Choosing N-representability conditions beyond P, Q and G: 6 electrons in 5 orbitals of the anion [N-]=C=O with its C–O bond stretched to 1.65 Å

The anion CNO⁻ (SMILES [N-]=C=O), with its C–O bond stretched from 1.21 to 1.65 Å. Bond lengths in Å: N–C 1.17. We keep 6 electrons in 5 localized RHF/def2-SVP orbitals, and freeze the other 16. Filled in the mean field: 1 = σ(C–O), 2 = s(O), 3 = π(N–C). Empty: 4 = π*(N–C), 5 = σ*(C–O).

H = Σ h_pq E_pq + ½ Σ (pq|rs)(E_pq E_rs − δ_qr E_ps), where E_pq = a_p†a_q + b_p†b_q, and a and b annihilate up and down electrons. Our bounds are for this finite model, defined by these rounded integrals, with h_pq = h_qp, (pq|rs) = (qp|rs) = (rs|pq) and all others zero. All energies are in millihartree.
h11 = −2699, h22 = −2940, h33 = −1872, h44 = −1663, h55 = −2238, h12 = −299, h15 = 152, h25 = 150, h34 = 231
(11|11) = 641, (11|22) = 480, (11|33) = 343, (11|44) = 420, (11|55) = 611, (22|22) = 802, (22|33) = 210, (22|44) = 260, (22|55) = 624, (33|33) = 533, (33|44) = 514, (33|55) = 308, (44|44) = 543, (44|55) = 380, (55|55) = 683
(12|12) = 38, (13|13) = 15, (14|14) = 35, (15|15) = 178, (24|24) = 7, (25|25) = 90, (34|34) = 144, (35|35) = 9, (45|45) = 24
(11|12) = 46, (11|15) = 15, (11|25) = −77, (11|34) = −104, (22|12) = −3, (22|15) = −188, (22|25) = 45, (22|34) = −47, (33|12) = 1, (33|15) = 83, (33|25) = −33, (33|34) = 49, (44|12) = 3, (44|15) = 98, (44|25) = −41, (44|34) = 1, (55|12) = 39, (55|15) = −88, (55|25) = −53, (55|34) = −87
(12|15) = −23, (12|25) = −54, (12|34) = −2, (13|14) = −21, (13|23) = −2, (13|24) = 4, (13|35) = 11, (13|45) = −17, (14|23) = 3, (14|24) = −6, (14|35) = −16, (14|45) = 27, (15|25) = −5, (15|34) = −34, (23|24) = −1, (23|35) = −2, (23|45) = 2, (24|35) = 2, (24|45) = −5, (25|34) = 13, (35|45) = −13

How cheaply can we bound the energy E of the lowest singlet to within 0.2? The variational 2-RDM (two-electron reduced density matrix) lower bound, or bootstrap, is a semidefinite program. Its unknowns are the one- and two-body moments (expectation values), and it minimizes ⟨H⟩ under conditions that the true state meets. The moments that it finds, the minimizer, need not be those of any state. They can be taken real, and averaged over spin rotations and the changes of orbitals' signs that leave H unchanged. We start with the sum rules ⟨N⟩ = 6, ⟨E_pq N⟩ = 6⟨E_pq⟩ and ⟨S²⟩ = 0, and with ⟨O†O⟩ ≥ 0 for every O that removes two electrons (the P condition), adds two (Q) or moves one (G). At each step we try further conditions, going on to larger ones, up to a limit, if none gains much. We shortlist them by their results, and from that list keep the cheapest that meets the target, or else the cheapest that gains at least nine tenths as much as the best.

For orbital 1, say, α1 = a1†a1, β1 = b1†b1, α1′ = 1 − α1, n1 = E11, m1 = 2 − n1, S1 is its spin, and z1, s1 and d1 project on zero, single and double occupation. A configuration lists the number of electrons in each orbital. The upper bound comes from a trial state, here the lowest singlet eigenvector, at −9077.437. Its main configurations, with their weights rounded down, are 22200 94.6%, 22020 2.4%, 02202 1.9%, 12111 0.32%, 20202 0.22%, 11202 0.18%. Numbers are computed in floating point unless they are called proved. Proved bounds are rounded outwards. Unproved energies and gains can be off by 1 in their last digit, as we round them so that they add up. Working uses the printed numbers, an expectation value given without working uses the unrounded moments, and a 0 may be a small number rounded.

Step 1. P, Q and G give −9080.357, which leaves a gap of 2.920. We show a few of the moments, rounded, in units of 10⁻⁴. We mostly pick ones that differ a lot from the trial state's, or that a test below depends on.
moment | meaning | trial state | minimizer
d4 | π*(N–C) doubly occupied | 253 | 286
m1m3 | holes in σ(C–O) times holes in π(N–C) | 59 | 169
m1n5 | holes in σ(C–O) times electrons in σ*(C–O) | 882 | 965
n4n5 | electrons in π*(N–C) times electrons in σ*(C–O) | 66 | 187
E43² | a pair from π(N–C) to π*(N–C) | −3103 | −3237
E51² | a pair from σ(C–O) to σ*(C–O) | −2797 | −2904
E31E54 | electrons from σ(C–O) to π(N–C) and from π*(N–C) to σ*(C–O) | 342 | 419
Against the trial state, the minimizer changes the terms of H that move no electrons by +3.97. Among the others, it saves most on moving a pair from π(N–C) to π*(N–C) (−1.92), then a pair from σ(C–O) to σ*(C–O) (−1.91), then a pair from σ(C–O) to π*(N–C) (−1.17).
With K = n4 + n5 electrons excited, ⟨K(K − 1)⟩/⟨K⟩ would be 1 for double excitations alone. It is 1.04 in the trial state and 1.30 in the minimizer, whose excitations come in larger bunches.

Erdahl's T1 condition is ⟨O†O + OO†⟩ ≥ 0 for any sum O of products of three annihilators. The three-body terms cancel. T2 is like T1, but for products of a creator followed by two annihilators. The negative eigenvalues of the whole T1 matrix, over spin orbitals, add up to −490 in those units, with most weight on products of the orbitals 145 (16%), 134 (14%), 345 (14%) and 135 (9%). Those of T2 add up to −3058, led by 3†15 (7%), 5†34 (7%), 1†34 (7%) and 4†34 (5%).

To find the numbered tests, we scan thousands of simple inequalities at the minimizer, and pick a few that it breaks, favouring short ones with a large estimated gain. For contrast, we sometimes add one that it meets.

(1) This tests the amplitude for moving two electrons from σ(C–O) and π*(N–C) to π(N–C) and σ*(C–O) with the T2 operators u = E31a5, v = E45a5 and w = E13a5, writing (u,v) for ⟨u†v + vu†⟩.
(u,u) = ⟨m1 − ½ m1m3 − ½ m1n5 + ½ m3n5 − 2 S1·S3⟩ = 494 − ½(169) − ½(965) + ½(174) − 2(−6) = 26
(v,v) = ⟨½ n4 + d5 − ½ n4n5⟩ = ½(586) + 269 − ½(187) = 468.5
(w,w) = ⟨m3 − ½ m1m3 + ½ m1n5 − ½ m3n5 − 2 S1·S3⟩ = 575 − ½(169) + ½(965) − ½(174) − 2(−6) = 898
(u,v) = ⟨½ E31E54⟩ = ½(419) = 209.5
(u,w) = ⟨E31²⟩ = 48
(v,w) = ⟨½ E13E54⟩ = ½(8) = 4
For O = 11u − 5v − w, (O,O) = 121(26) + 25(468.5) + 898 − 110(209.5) − 22(48) + 10(4) = −8304.5, which is impossible. The trial state gives 2534. Mixing in 8304.5/10838.5 ≈ 77% of the trial state would repair it, so alone it can close at most that much of the gap.

(2) This tests the amplitude for moving two electrons from σ(C–O) and π*(N–C) to π(N–C) and σ*(C–O) with the T2 operators u = b4†a3a4 and v = b5†a1a4.
(u,u) = ⟨α3α4β4′ + α3′α4′β4⟩ = ⟨½ n4 − d4 + ⅔ S3·S4⟩ = ½(586) − 286 + ⅔(−7) ≈ 2.3
(v,v) = ⟨α1α4β5′ + α1′α4′β5⟩ = ⟨½ n4 − ¼ m1n4 + ¼ m1n5 − ¼ n4n5 + ⅓ S1·S4 + ⅓ S1·S5 + ⅓ S4·S5⟩ = ½(586) − ¼(185) + ¼(965) − ¼(187) + ⅓(3) + ⅓(−6) + ⅓(−8) ≈ 438
(u,v) = ⟨−a3†b5†b4a1⟩ = ⟨−⅓ E31E54 − ⅙ E51E34⟩ = −⅓(419) − ⅙(−202) = −106
For O = 5u + v, (O,O) = 25(2.3) + 438 + 10(−106) = −564.5, which is impossible. The trial state gives 21.3.

Braces limit O to some orbitals. Three sets in braces give the orbitals for each of O's three factors. Doublet or quartet limits O to that spin. We can ask that a few orbitals have a positive reduced density matrix, with only the electron numbers and spins that the other orbitals can complete. Its higher moments are new unknowns, shared with any other condition on those orbitals.
A condition's cost is its number of Lagrange multipliers: one for an equation or inequality, and r(r + 1)/2 for each spin block with r rows, which makes 1000 for P, Q and G. Its least eigenvalue is that of its matrix at the current minimizer, in the moments' units, with a row for each distinct product of operators. Its gain is the rise in the bound when we add it and solve again. A density matrix has a row for each allowed state. Higher moments are chosen to make the least eigenvalue as large as possible, even where kept conditions share them.
To search for good orbitals for a type of condition, we estimate the gains of many choices, solve with up to three of the most promising, and list the best. Other candidates may just take the orbitals of a numbered test. In all we solve with 13 conditions, and list 7.
condition | cost | least eigenvalue | gain
(1) alone | 1 | – | 0.502
(2) alone | 1 | – | 0.797
(1) with any coefficients | 6 | −59 | 0.503
density matrix of {1,2} | 15 | −0.15 | 0.002
quartet T2 on {1,4,5}†{1,4}{3,4} | 45 | −23 | 1.315
doublet T1 on {1,3,4,5} | 210 | −41 | 2.019
T1 on {1,3,4,5} | 220 | −41 | 2.019
We keep doublet T1 on {1,3,4,5}, and the gap falls to 0.901.

Step 2. The unit is now 10⁻⁵.
moment | meaning | trial state | minimizer
m2n4 | holes in s(O) times electrons in π*(N–C) | 91 | 462
m3n4 | holes in π(N–C) times electrons in π*(N–C) | 10349 | 10620
n4n5 | electrons in π*(N–C) times electrons in σ*(C–O) | 664 | 1024
E31E41 | electrons from σ(C–O) to π(N–C) and from σ(C–O) to π*(N–C) | −58 | −106
E51E43 | electrons from σ(C–O) to σ*(C–O) and from π(N–C) to π*(N–C) | 6032 | 6979

The negative eigenvalues of T1 add up to −1378, led by 125 (12%), 344 (12%), 155 (10%) and 115 (9%). Those of T2 add up to −9422, led by 5†34 (6%), 3†15 (5%), 1†34 (5%) and 1†24 (4%).

(3) W = 5 S4·S5 − 3 S3·S5 vanishes unless σ*(C–O) has an unpaired electron. If only orbital 4 has one too, W ≥ −15/4, and if only 3 has, W ≥ −¾. If both have, W is ½ in the quartet and −4 or 3 in the doublets. So W ≥ −4 s5.
⟨4 s5 + 5 S4·S5 − 3 S3·S5⟩ = 4(430) + 5(−286) − 3(45) = 155, so it holds. The trial state gives 308.

(4) This tests the amplitude for moving two electrons from σ(C–O) to π(N–C) and π*(N–C) with the T2 operators u = b3†a1a3, v = b1†a3a4 and w = b3†a2a3.
(u,u) = ⟨α1α3β3′ + α1′α3′β3⟩ = ⟨½ m3 − z3 + ⅔ S1·S3⟩ = 56
(v,v) = ⟨β1′α3α4 + β1α3′α4′⟩ = ⟨½ m3 − ¼ m1m3 + ¼ m1n4 − ¼ m3n4 + ⅓ S1·S3 + ⅓ S1·S4 + ⅓ S3·S4⟩ = 53
(w,w) = ⟨α2α3β3′ + α2′α3′β3⟩ = ⟨½ m3 − z3 + ⅔ S2·S3⟩ = 199
(u,v) = ⟨a4†b3†b1a1⟩ = ⟨½ E31E41⟩ = −53
(u,w) = ⟨−a2†a1α3′ + a2†a1β3′⟩ = ⟨⅙ E21m3 − ⅓ E23E31⟩ = 68
(v,w) = ⟨a4†b3†b1a2⟩ = ⟨⅓ E31E42 + ⅙ E41E32⟩ = 30
For O = 5u + 4v − 2w, (O,O) = 25(56) + 16(53) + 4(199) + 40(−53) − 20(68) − 16(30) = −916, which is impossible. The trial state gives 284.

(5) X = n4 − m3, the electrons in π(N–C) and π*(N–C) less 2, takes integer values, so X² ≥ X.
⟨X⟩ = ⟨n4 − m3⟩ = 5749 − 5461 = 288
⟨X²⟩ = ⟨m3 + n4 + 2 z3 + 2 d4 − 2 m3n4⟩ = 5461 + 5749 + 2(2496) + 2(2647) − 2(10620) = 256
⟨½X(X − 1)⟩ = ½(256) − ½(288) = −16, which is impossible. The trial state gives 47. So alone it can close at most 16/63 ≈ 25% of the gap.

We solve with 13 conditions, and list 8.
condition | cost | least eigenvalue | gain
(5) alone | 1 | – | 0.005
(4) with any coefficients | 6 | −21 | 0.024
(5) for every choice of orbitals | 10 | – | 0.005
quartet T2 on {5}†{1,3,4,5}{2,3,4,5} | 55 | −50 | 0.139
doublet T1 on {5}{1,2,3}{1,3,5} | 66 | −44 | 0.057
T2 on {1,4,5}†{4}{1,2,3} | 216 | −28 | 0.087
T1 on {1,3,4,5} | 220 | 0 | 0.000
T1 on {1,2,4,5} | 220 | −106 | 0.333
The last addition has cut the gain of T1 on {1,3,4,5} from 2.019 to 0.000. We keep T1 on {1,2,4,5}, and the gap falls to 0.568.

Step 3.
moment | meaning | trial state | minimizer
d4 | π*(N–C) doubly occupied | 2526 | 2578
m2n4 | holes in s(O) times electrons in π*(N–C) | 91 | 220
S1·S4 | spin correlation of σ(C–O) and π*(N–C) | 11 | 38
E31E54 | electrons from σ(C–O) to π(N–C) and from π*(N–C) to σ*(C–O) | 3417 | 3692
E51E43 | electrons from σ(C–O) to σ*(C–O) and from π(N–C) to π*(N–C) | 6032 | 7045

The negative eigenvalues of T1 add up to −434, led by 345 (19%), 145 (16%), 134 (13%) and 344 (10%). Those of T2 add up to −3881, led by 5†34 (5%), 4†34 (5%), 1†34 (5%) and 5†45 (4%).

(6) This tests the amplitude for moving two electrons from σ(C–O) and π*(N–C) to π(N–C) and σ*(C–O) with the T2 operators u = b4†a3a4, v = b5†a1a4 and w = b5†a2a4.
(u,u) = ⟨α3α4β4′ + α3′α4′β4⟩ = ⟨½ n4 − d4 + ⅔ S3·S4⟩ = 165
(v,v) = ⟨α1α4β5′ + α1′α4′β5⟩ = ⟨½ n4 − ¼ m1n4 + ¼ m1n5 − ¼ n4n5 + ⅓ S1·S4 + ⅓ S1·S5 + ⅓ S4·S5⟩ = 4528
(w,w) = ⟨α2α4β5′ + α2′α4′β5⟩ = ⟨½ n4 − ¼ m2n4 + ¼ m2n5 − ¼ n4n5 + ⅓ S2·S4 + ⅓ S2·S5 + ⅓ S4·S5⟩ = 2811
(u,v) = ⟨−a3†b5†b4a1⟩ = ⟨−⅓ E31E54 − ⅙ E51E34⟩ = −878
(u,w) = ⟨−a3†b5†b4a2⟩ = ⟨−⅓ E32E54 − ⅙ E52E34⟩ = 289
(v,w) = ⟨a2†a1α4 − a2†a1β5⟩ = ⟨⅙ E21n4 − ⅓ E21n5 − ⅙ E41E24 − ⅙ E51E25⟩ = −533
For O = 16u + 3v − w, (O,O) = 256(165) + 9(4528) + 2811 + 96(−878) − 32(289) − 6(−533) = −4535, which is impossible. The trial state gives 445.

We solve with 13 conditions, and list 7.
condition | cost | least eigenvalue | gain
(6) alone | 1 | – | 0.054
T1 on {1,2,3} | 37 | 94620 | 0.000
T2 on {4,5}†{4}{1,3} | 46 | −5.4 | 0.006
quartet T2 on {5}†{1,3,4,5}{2,3,4,5} | 55 | −25 | 0.071
density matrix of {1,2,5} | 91 | −1.1 | 0.057
T2 on {4,5}†{4}{1,2,3} | 99 | −17 | 0.056
quartet T2 on {1,2,4,5}†{3,4}{1,2,4} | 210 | −21 | 0.221
We keep quartet T2 on {1,2,4,5}†{3,4}{1,2,4}, and the gap falls to 0.347.

Step 4.
moment | meaning | trial state | minimizer
n4 | electrons in π*(N–C) | 5472 | 5600
z3 | π(N–C) empty | 2483 | 2523
S2·S3 | spin correlation of s(O) and π(N–C) | −27 | −43
E43² | a pair from π(N–C) to π*(N–C) | −31033 | −31252
E31E54 | electrons from σ(C–O) to π(N–C) and from π*(N–C) to σ*(C–O) | 3417 | 3587
Against the trial state, the minimizer changes the terms of H that move no electrons by +0.97. Among the others, it saves most on moving a pair from π(N–C) to π*(N–C) (−0.32), then two electrons from σ(C–O) and π(N–C) to π*(N–C) and σ*(C–O) (−0.31), then an electron from σ(C–O) to σ*(C–O) (−0.19).

The negative eigenvalues of T1 add up to −284, led by 155 (19%), 134 (18%), 345 (17%) and 145 (10%). Those of T2 add up to −2109, led by 5†34 (10%), 3†35 (7%), 1†15 (5%) and 1†34 (5%).

(7) This tests the amplitude for moving two electrons from σ(C–O) and π*(N–C) to π(N–C) and σ*(C–O) with the T2 operators u = b3†a3a4, v = b1†a3a5, w = b4†a3a4 and x = b2†a3a5.
(u,u) = ⟨α3β3′α4 + α3′β3α4′⟩ = ⟨½ m3 − z3 + ⅔ S3·S4⟩ = 172
(v,v) = ⟨β1′α3α5 + β1α3′α5′⟩ = ⟨½ m3 − ¼ m1m3 + ¼ m1n5 − ¼ m3n5 + ⅓ S1·S3 + ⅓ S1·S5 + ⅓ S3·S5⟩ = 4572
(w,w) = ⟨α3α4β4′ + α3′α4′β4⟩ = ⟨½ n4 − d4 + ⅔ S3·S4⟩ = 180
(x,x) = ⟨β2′α3α5 + β2α3′α5′⟩ = ⟨½ m3 − ¼ m2m3 + ¼ m2n5 − ¼ m3n5 + ⅓ S2·S3 + ⅓ S2·S5 + ⅓ S3·S5⟩ = 2898
(u,v) = ⟨−a5†b3†b1a4⟩ = ⟨−⅓ E31E54 − ⅙ E51E34⟩ = −877
(u,w) = ⟨b4†b3α3′ − b4†b3α4⟩ = ⟨−½ E43n4 + ½ E43m3⟩ = 11
(u,x) = ⟨−a5†b3†b2a4⟩ = ⟨−⅓ E32E54 − ⅙ E52E34⟩ = 265
(v,w) = ⟨−a5†b4†b1a4⟩ = ⟨−⅙ E51n4 − ⅓ E41E54⟩ = 61
(v,x) = ⟨b2†b1α3′ − b2†b1α5⟩ = ⟨⅓ E21m3 − ⅓ E21n5 − ⅙ E23E31 − ⅙ E51E25⟩ = −523
(w,x) = ⟨−a5†b4†b2a4⟩ = ⟨−⅙ E52n4 − ⅓ E42E54⟩ = −21
For O = 16u + 3v − 2w − x, (O,O) = 256(172) + 9(4572) + 4(180) + 2898 + 96(−877) − 64(11) − 32(265) − 12(61) − 6(−523) + 4(−21) = −2256, which is impossible. The trial state gives 386. So alone it can close at most 2256/2642 ≈ 85% of the gap.

We solve with 15 conditions, and list 10.
condition | cost | least eigenvalue | gain
(7) alone | 1 | – | 0.017
quartet T2 on {5}†{1,3,4,5}{2,3,4,5} | 55 | −8.2 | 0.006
quartet T2 on {1,3,5}†{1,4,5}{3,4,5} | 171 | −17 | 0.019
T2 on {1,2,3,4}†{3}{4,5} | 172 | −8.2 | 0.017
T2 on {1,3,4,5}†{4}{3,5} | 172 | −15 | 0.002
doublet T1 on {3,4}{4,5}{1,2,3,4} | 210 | −21 | 0.042
T1 on {1,2,3,4} | 220 | −6.0 | 0.011
T2 on {3,4}†{3,4}{1,2,5} | 378 | −27 | 0.055
quartet T2 on {1,2,3,4,5}†{1,4,5}{3,4,5} | 465 | −39 | 0.087
T1 on {3,4}{1,2,3,5}{1,2,4,5} | 573 | −21 | 0.097
We keep T1 on {3,4}{1,2,3,5}{1,2,4,5}, and the gap falls to 0.250.

Step 5.
moment | meaning | trial state | minimizer
m3 | holes in π(N–C) | 5386 | 5474
n4 | electrons in π*(N–C) | 5472 | 5562
m1m3 | holes in σ(C–O) times holes in π(N–C) | 587 | 494
E43² | a pair from π(N–C) to π*(N–C) | −31033 | −31227
E51E43 | electrons from σ(C–O) to σ*(C–O) and from π(N–C) to π*(N–C) | 6032 | 6285

The negative eigenvalues of T1 add up to −45, led by 155 (57%), 345 (14%), 134 (8%) and 125 (8%). Those of T2 add up to −995, led by 1†15 (8%), 2†15 (7%), 4†34 (7%) and 5†34 (6%).

We solve with 9 conditions, and list 5.
condition | cost | least eigenvalue | gain
T1 on {1,2,3} | 37 | 94614 | 0.000
quartet T2 on {1,3,5}†{1,3,5}{2,3,5} | 171 | −3.4 | 0.003
quartet T2 on {1,2,3,4,5}†{1,4,5}{3,4,5} | 465 | −8.1 | 0.022
density matrix of {1,2,4,5} | 475 | −1.9 | 0.120
doublet T1 on {1,2,5}{1,3,5}{2,3,4,5} | 595 | −13 | 0.034
We keep the density matrix of {1,2,4,5}, and the gap falls to 0.130.

T2′ extends T2 by letting each of its two squares add its own single annihilators, on any of the same orbitals, to O.
These five additions cost 1688, and meet the target. Leaving out each addition in turn would lose 0.000, 0.000, 0.025, 0.065 and 0.120. So T1 on {3,4}{1,2,3,5}{1,2,4,5}, the costliest that the target can spare, could now be dropped, which would save 573 and leave a gap of 0.195. For comparison, P, Q and G would leave 0.301 with all of T1 at a cost of 875, or 0.013 with all of T2′ at a cost of 10455.

For the conditions that we kept, the Lagrange multipliers write H as a constant plus terms with nonnegative expectation values (a sum-of-squares certificate, too long to print). Rounding them and the trial state, checking in exact arithmetic and rounding the result outwards proves −9077.568 ≤ E ≤ −9077.437.
Evaluating the certificate in the trial state shows where the remaining gap is, rounded so as to add up: 0.007 in P, 0.002 in Q, 0.068 in G, 0.014 in quartet T2 on {1,2,4,5}†{3,4}{1,2,4}, 0.017 in T1 on {3,4}{1,2,3,5}{1,2,4,5} and 0.022 in the density matrix of {1,2,4,5}. The other conditions have under 0.001 each.